Free energy of the Ising ferromagnet on the medial martini lattice

The infinite medial martini lattice has sites A to F in each cell (x,y). The bonds are A–B, A–C, A–E(1,−1), A–F(0,−1), B–C, B–D, B–E, C–D, C–F, D–E, D–F, E–F(−1,0) and their translates, where a bare letter means cell 0. Each site has a spin + or −, and δᵢⱼ is 1 for equal spins and 0 otherwise. The Boltzmann weight has a factor 3^δᵢⱼ for each bond. Up to a shift of the energy's zero, that is H = −ΣJσᵢσⱼ with βJ = 0.549. Z sums these weights on a box of N sites with free boundaries. Bound p = lim (ln Z)/N, which is −βf per site.

Bounds are rounded outwards (lower ones down, upper ones up). Gaps and percentages come from the printed numbers.

Give the states +, − independent probabilities (65/66, 1/66) on every site. By Gibbs–Bogoliubov, p is at least any state's entropy plus its mean log weight, here 0.0785 + 1.9403 ln 3, so p ≥ 2.2101.

Order the sites by y, then x, then letter, and write the weight as a product of one factor W per site, which depends on that site and on a few earlier ones, its shield. Summing over the last site turns its W into a number R(shield), and so on backwards, so each site multiplies Z by between min R and max R. Moving a positive factor from some sites in one W to their translates in another leaves p unchanged, and can make R more even. Each site is numbered 0, and its shield 1, 2, … is the first k of its list, but always includes those before the semicolon, with which it interacts.
A: E(1,−1), F(0,−1); F(−1,0), E(2,−1), F(1,−1), E(3,−1), F(2,−1), E(−1,0), F(−2,0), E(4,−1)
B: A; F(−1,0), E(2,−1), F(1,−1), E(−1,0), F(−2,0), E(3,−1), F(2,−1), E(−2,0), F(−3,0)
C: B, A; F(−1,0), E(2,−1), F(1,−1), E(3,−1), F(2,−1), E(−1,0), F(−2,0), E(4,−1)
D: C, B; F(−1,0), E(2,−1), F(1,−1), E(3,−1), F(2,−1), E(−1,0), F(−2,0), E(4,−1)
E: D, B, F(−1,0); E(−1,0), F(−2,0), C, E(−2,0), F(−3,0), E(2,−1), F(1,−1)
F: D, C; E(2,−1), F(1,−1), E(3,−1), F(2,−1), E, F(−1,0), E(4,−1), F(3,−1)
Shield states are listed up to reversing all spins.

With nothing moved, only the sites that interact with site 0 matter.
A: W = 3^(δ₀₁ + δ₀₂), so R(++) = 9 + 1 = 10, R(+−) = 2×3 = 6.
B: W = 3^δ₀₁, and R = 3 + 1 = 4 always.
C: W = 3^(δ₀₁ + δ₀₂), so R(++) = 9 + 1 = 10, R(+−) = 2×3 = 6.
D: W = 3^(δ₀₁ + δ₀₂), so R(++) = 9 + 1 = 10, R(+−) = 2×3 = 6.
E: W = 3^(δ₀₁ + δ₀₂ + δ₀₃), so R(+++) = 27 + 1 = 28, R(++−) = R(+−+) = R(+−−) = 9 + 3 = 12.
F: W = 3^(δ₀₁ + δ₀₂), so R(++) = 9 + 1 = 10, R(+−) = 2×3 = 6.
Hence 6 × 4 × 6 × 6 × 12 × 6 ≤ e^(6p) ≤ 10 × 4 × 10 × 10 × 28 × 10, and 1.839 ≤ p ≤ 2.322.

At k = 1, move factors from 1,2 of A to 0,3 of E; 1,2 of C to 0,1 of B; 1,2 of D to 0,1 of C and 1,2 of F to 0,1 of D.
A: W = 3^(δ₀₁ + δ₀₂) · (3/5)^δ₁₂, and R = 27/5 + 3/5 = 6 always.
B: W = 3^δ₀₁ · 2^δ₀₁, and R = 6 + 1 = 7 always.
C: W = 3^(δ₀₁ + δ₀₂) · (1/2)^(−δ₀₁ + δ₁₂), so R(++) = 9 + 1/2 = 19/2, R(+−) = 6 + 3 = 9.
D: W = 3^(δ₀₁ + δ₀₂) · (1/2)^δ₁₂ · (5/3)^δ₀₁, and R = 15/2 + 1/2 = 8 always.
E: W = 3^(δ₀₁ + δ₀₂ + δ₀₃) · (5/3)^δ₀₃, so R(+++) = 45 + 1 = 46, R(++−) = 9 + 5 = 14, R(+−+) = R(+−−) = 15 + 3 = 18.
F: W = 3^(δ₀₁ + δ₀₂) · (3/5)^δ₁₂, and R = 27/5 + 3/5 = 6 always.
Hence 6 × 7 × 9 × 8 × 14 × 6 ≤ e^(6p) ≤ 6 × 7 × 19/2 × 8 × 46 × 6, and 2.074 ≤ p ≤ 2.282.

At k = 3, move factors from 1,2 of A to 0,3 of E; 1,2 of B to 0,3 of A; 1,2 of C to 0,1 of B; 2,3 of D to 0,2 of B; 1,2 of D to 0,1 of C; 2,3 of E to 0,2 of B; 1,2 of E to 0,2 of D; 1,3 of E to 0,3 of D and 1,2 of F to 0,1 of D.
A: W = 3^(δ₀₁ + δ₀₂) · (13/17)^δ₁₂ · (12/7)^δ₀₃, so R(+++) = 1404/119 + 13/17 = 1495/119, R(++−) = 117/17 + 156/119 = 975/119, R(+−+) = R(+−−) = 36/7 + 3 = 57/7.
B: W = 3^δ₀₁ · (7/12)^δ₁₂ · (11/5)^δ₀₁ · (5/4)^δ₀₂ · (5/3)^δ₀₂, so R(+++) = R(++−) = 385/48 + 7/12 = 413/48, R(+−+) = R(+−−) = 33/5 + 25/12 = 521/60.
C: W = 3^(δ₀₁ + δ₀₂) · (5/11)^δ₁₂ · (12/5)^δ₀₁, so R(+++) = R(++−) = 108/11 + 5/11 = 113/11, R(+−+) = R(+−−) = 36/5 + 3 = 51/5.
D: W = 3^(δ₀₁ + δ₀₂) · (4/5)^δ₂₃ · (5/12)^δ₁₂ · (16/11)^δ₀₂ · (5/3)^(δ₀₁ + δ₀₃), so R(+++) = 400/33 + 1/3 = 137/11, R(++−) = 100/11 + 25/36 = 3875/396, R(+−+) = 25/3 + 48/11 = 419/33, R(+−−) = 4 + 64/11 = 108/11.
E: W = 3^(δ₀₁ + δ₀₂ + δ₀₃) · (17/13)^δ₀₃ · (3/5)^(δ₁₃ + δ₂₃) · (11/16)^δ₁₂, so R(+++) = 45441/5200 + 99/400 = 5841/650, R(++−) = 99/16 + 561/208 = 231/26, R(+−+) = R(+−−) = 459/65 + 9/5 = 576/65.
F: W = 3^(δ₀₁ + δ₀₂) · (3/5)^δ₁₂, and R = 27/5 + 3/5 = 6 always.
Hence 57/7 × 413/48 × 51/5 × 3875/396 × 576/65 × 6 ≤ e^(6p) ≤ 1495/119 × 521/60 × 113/11 × 419/33 × 5841/650 × 6, and 2.137 ≤ p ≤ 2.259.

Next, arbitrary moved factors are optimized for each side separately, the lower one by a local search, which tries breaking the symmetry only up to k = 8. The upper bound is then the Markov entropy decomposition, which replaces the entropy per site by that of a site given its shield. Gaps are relative to Δ = p − 1.7918, the gain over uniformly random states, which is 0.428 at the midpoint of the best bounds.
k | shield states | p ≥ | p ≤ | gap/Δ | time
1 | 13 | 2.216 | 2.269 | 12% | 0.1 s
2 | 14 | 2.216 | 2.265 | 11% | 0.2 s
3 | 24 | 2.217 | 2.241 | 5.6% | 0.2 s
4 | 48 | 2.217 | 2.233 | 3.7% | 0.3 s
6 | 192 | 2.2177 | 2.2258 | 1.9% | 0.5 s
8 | 768 | 2.2177 | 2.2226 | 1.1% | 4 s
10 | 3,072 | 2.2177 | 2.2209 | 0.75% | 14 s

The table's best lower bound uses factors that break the symmetry as the product state does. The symmetric ones found give only 2.200. The Bethe approximation, 2.2130, lies 1.1% of Δ below the best lower bound. At k = 6, the upper bound is 2.322 with nothing moved, no better with one-site factors, 2.2264 with pairs, no better with triples and 2.2258 with four-site factors, as with all factors.

The local distribution that attains the k = 10 upper bound has, uncertified, ⟨δᵢⱼ⟩ = 0.934, against 0.970 in the product state. With the weight 3^(δᵢⱼ) changed to w^(δᵢⱼ), w = 30/11 gives p ≤ 2.0468 and w = 33/10 gives p ≤ 2.4019. As p is convex in ln w, with slope 2⟨δᵢⱼ⟩, chords to p ≥ 2.2177 prove 0.896 ≤ ⟨δᵢⱼ⟩ ≤ 0.967, averaged over bonds. For the entropy s = p − 2⟨δᵢⱼ⟩ ln(3) that means 0.09 ≤ s ≤ 0.26, out of ln 2 = 0.693.